The Neumann gap of a hexomino

A · · · ·
B C D E F

With ∂ψ/∂n = 0 on the boundary of these 6 unit squares, the continuum −∇² has λ₁ = 0. Bound λ₂. Where does the comparison with a graph lose?

Bounds are rounded outwards (lower ones down, upper ones up). Widths come from the printed bounds.

Let m be the mean of ψ on a square. Over adjacent pairs, Σ(m − m′)² ≤ ∫|∇ψ|², and the variance within the squares is at most ∫|∇ψ|²/π². Adding the variances between and within them gives 1/λ₂ ≤ 1/a + 1/π², where a is the gap of the squares' graph Laplacian.

The graph is a tree. Join every pair of squares by its path. By Cauchy–Schwarz, 6/a is at most the largest total length of the paths through one link.

link | smaller side | sizes | each side's summed distances to it | total length
CD | ABC | 3, 3 | 3, 3 | 3×3 + 3×3 + 3×3 = 27
BC | AB | 2, 4 | 1, 6 | 2×4 + 4×1 + 2×6 = 24
DE | EF | 2, 4 | 1, 6 | 2×4 + 4×1 + 2×6 = 24
AB | A | 1, 5 | 0, 10 | 5 + 10 = 15
EF | F | 1, 5 | 0, 10 | 5 + 10 = 15

So a ≥ 2/9 and λ₂ ≥ 0.217. The Laplacian has the diagonal (1, 2, 2, 2, 2, 1). With 0.267 taken off it, the pivots are 0.733, 0.369, −0.979, 2.75, 1.37, 0.0031. Only C's is negative, so a > 0.267 and λ₂ ≥ 0.259. From above, try a bilinear ψ with these corner values:

−18 −19   ·   ·   ·   ·
−17 −14  −2  10  19  22
−16 −12  −2  10  19  22

Summed from A to F, ∫|∇ψ|² = (76 + 88 + 736 + 864 + 486 + 54)/6 = 384, ∫ψ² = (10438 + 7876 + 2392 + 1008 + 7812 + 15156)/36 = 7447/6 and ∫ψ = −1/4. Without its mean, ψ gives λ₂ ≤ 0.310. On triangles of diameter h, Crouzeix–Raviart elements with Liu's correction, and conforming linear ones, give these lower and upper bounds:

h | edges | lower | upper | width/upper | time
1 | 43 | 0.281 | 0.308 | 8.8% | 10 ms
1/2 | 158 | 0.2885 | 0.2982 | 3.3% | 20 ms
1/4 | 604 | 0.2913 | 0.2949 | 1.2% | 40 ms
1/8 | 2360 | 0.2923 | 0.2937 | 0.48% | 0.1 s (also bounding λ₃ to λ₆)

Test each step on an accurate normalized trial state, of energy 0.2930 (uncertified). Its Σ(m − m′)² is 0.2658, which is 91% of that energy. Its means carry 97.6% of the norm, and their Rayleigh quotient on the graph is 0.272, against a ≈ 0.268. The largest jumps in m are 0.32 at CD, 0.28 at DE, 0.23 at BC and 0.16 at EF.